18 strictly correlated electrons in a Gaussian dot with a Gaussian core

In the continuous plane, 18 electrons have a density ρ that is the sum of a part ∝ exp(−r²), holding 1, and a part ∝ exp(−r²/25), holding 17. Pairs at distance d repel with w = 1/d − 1/√(d² + 16). V is the least mean repulsion of any plan, a joint distribution of the 18 positions with density ρ.

Bounds on V are rounded outwards (lower ones down, upper ones up), and percentages come from the printed numbers unless stated otherwise.

A first bound uses only ∫r²ρ = 1·1 + 17·25 = 426. As Σ_{i<j} d² = 18Σ|r_i|² − |Σr_i|², the mean d² of the 153 pairs is at most (2/17)·426 ≈ 50.1, and since w is falling and convex in d², V is at least 153 times w at that d²: V ≥ 2.79.

Upper bounds. The mean number N(r) within r is 1, 2, … at r = 0.851, 1.33, 1.79, 2.21, 2.59, 2.95, 3.30, 3.64, 3.99, 4.34, 4.71, 5.10, 5.53, 6.01, 6.59, 7.31, 8.42. Cut ρ into 1800 thin annuli of equal weight, deal them into 100 equally likely configurations, optimize each one's angles and rotate it at random. Placing electrons at N(r) = t, 1 + t, 2 + t, … for 0 < t < 1 gives V ≤ 9.0685, the zigzag t, 2 − t, 2 + t, 4 − t, 4 + t, … gives 9.0186, and annealing the deal gives 8.9940 (14 s).

Lower bounds. Suppose w ≥ g = u(r) + u(r′) + Σ_{l≤L} K_l(r, r′) cos lθ at all radii and mutual angles θ, where each kernel K_l is positive semidefinite. Summed over all pairs and self-pairs, its term is a sum of squared multipole moments, which average at least those of ρ (zero for l > 0). So V ≥ 17∫ρu + ½∬ρρK₀ − ½Σ∫ρK_l(r, r). A semidefinite program finds g in 20 radial splines, and interval arithmetic checks it everywhere, lowering it slightly where needed. Gaps to the best plan are relative to its repulsion:
L | unknowns | V ≥ | gap | time | g at r = r′ = 4
0 | 210 | 4.1209 | 54% | 5 s | 0.0132
1 | 420 | 6.6566 | 26% | 9 s | 0.0322 + 0.0333 cos θ
2 | 630 | 7.9268 | 12% | 10 s | 0.0517 + 0.0649 cos θ + 0.0265 cos 2θ
3 | 840 | 8.5403 | 5.0% | 10 s | 0.0678 + 0.0899 cos θ + 0.0461 cos 2θ + 0.0171 cos 3θ
4 | 1050 | 8.8156 | 2.0% | 9 s | 0.0799 + 0.1091 cos θ + 0.0615 cos 2θ + 0.0290 cos 3θ + 0.0100 cos 4θ
6 | 1470 | 8.9629 | 0.35% | 15 s | 0.0935 + 0.1315 cos θ + 0.0801 cos 2θ + 0.0439 cos 3θ + 0.0213 cos 4θ + 0.0085 cos 5θ + 0.0023 cos 6θ
8 | 1890 | 8.9695 | 0.27% | 26 s | 0.0955 + 0.1349 cos θ + 0.0831 cos 2θ + 0.0465 cos 3θ + 0.0234 cos 4θ + 0.0102 cos 5θ + 0.0035 cos 6θ + 0.0007 cos 7θ
12 | 2730 | 8.9702 | 0.26% | 55 s | 0.0956 + 0.1352 cos θ + 0.0831 cos 2θ + 0.0467 cos 3θ + 0.0235 cos 4θ + 0.0103 cos 5θ + 0.0035 cos 6θ + 0.0009 cos 7θ + 0.0001 cos 8θ + 0.0001 cos 9θ + 0.0001 cos 10θ + 0.0001 cos 11θ
Terms of g under 0.00005 in size are left out.

So 8.9702 ≤ V ≤ 8.9940. What follows is uncertified. In the best plan, multipole fluctuations account for 3% of the unrounded gap (l = 0), 4% (l = 1), 5% (l = 2), 8% (l = 3), 6% (l = 4), 4% (l = 5), 3% (l = 6) and 2% (l = 7). The rest is any other l, w − g on the plan's pairs, and discretization.

The bound's derivative approximates the Kantorovich potential v = δV/δρ; a trap −v would balance the repulsion. The last three columns are averages over the best plan, for an electron at r and for the count within r:
r | N(r) | ρ | v − v(11) | outward force | distance to nearest neighbour | count's variance
0.35 | 0.20 | 0.50 | 2.47 | 0.22 | 1.7 | 0.2
0.63 | 0.60 | 0.43 | 2.39 | 0.35 | 1.6 | 0.2
1.5 | 2.36 | 0.23 | 2.00 | 0.47 | 1.8 | 0.4
2.3 | 4.24 | 0.18 | 1.64 | 0.43 | 2.1 | 0.7
3 | 6.14 | 0.15 | 1.36 | 0.39 | 2.3 | 0.2
3.7 | 8.17 | 0.13 | 1.10 | 0.35 | 2.5 | 1.1
4.3 | 9.89 | 0.10 | 0.904 | 0.32 | 2.7 | 0.5
5 | 11.75 | 0.080 | 0.698 | 0.27 | 2.9 | 1.0
5.8 | 13.57 | 0.056 | 0.504 | 0.21 | 3.3 | 0.4
6.9 | 15.47 | 0.032 | 0.307 | 0.15 | 3.8 | 0.7
9.1 | 17.38 | 0.0079 | 0.0872 | 0.064 | 5.3 | 0.3
11 | 17.87 | 0.0017 | 0 | 0.032 | 6.8 | 0.1

How closely the rounded series for g follow w at r = r′ = 4 (rounded and not yet lowered, they can slightly exceed it):
θ | w | L = 1 | L = 2 | L = 4 | L = 12
15° | 0.7158 | 0.0644 | 0.1373 | 0.2640 | 0.3451
30° | 0.2609 | 0.0610 | 0.1212 | 0.2001 | 0.2294
45° | 0.1281 | 0.0557 | 0.0976 | 0.1265 | 0.1281
60° | 0.0732 | 0.0489 | 0.0709 | 0.0697 | 0.0722
75° | 0.0467 | 0.0408 | 0.0455 | 0.0394 | 0.0465
90° | 0.0324 | 0.0322 | 0.0252 | 0.0284 | 0.0325
105° | 0.0243 | 0.0236 | 0.0120 | 0.0239 | 0.0243
120° | 0.0193 | 0.0156 | 0.0060 | 0.0186 | 0.0193
150° | 0.0145 | 0.0034 | 0.0087 | 0.0112 | 0.0144
180° | 0.0132 | −0.0011 | 0.0133 | 0.0133 | 0.0126

Each program's dual is a relaxed pair distribution. In any plan 18 + 2⟨Σ_{i<j} cos lθ⟩ is a mean square, but these distributions need to keep it nonnegative only for l ≤ L:
l | L = 1 | L = 2 | L = 4 | L = 12 | plan
1 | 0.3 | 0.4 | 0.2 | 0.2 | 0.2
2 | −279 | 0.9 | 1.0 | 0.3 | 1.3
3 | 67 | −261 | 3 | 4 | 4
4 | 297 | 80 | 2.1 | 3 | 4
5 | −58 | 40 | −184 | 4 | 9
6 | −233 | 256 | 105 | 23 | 18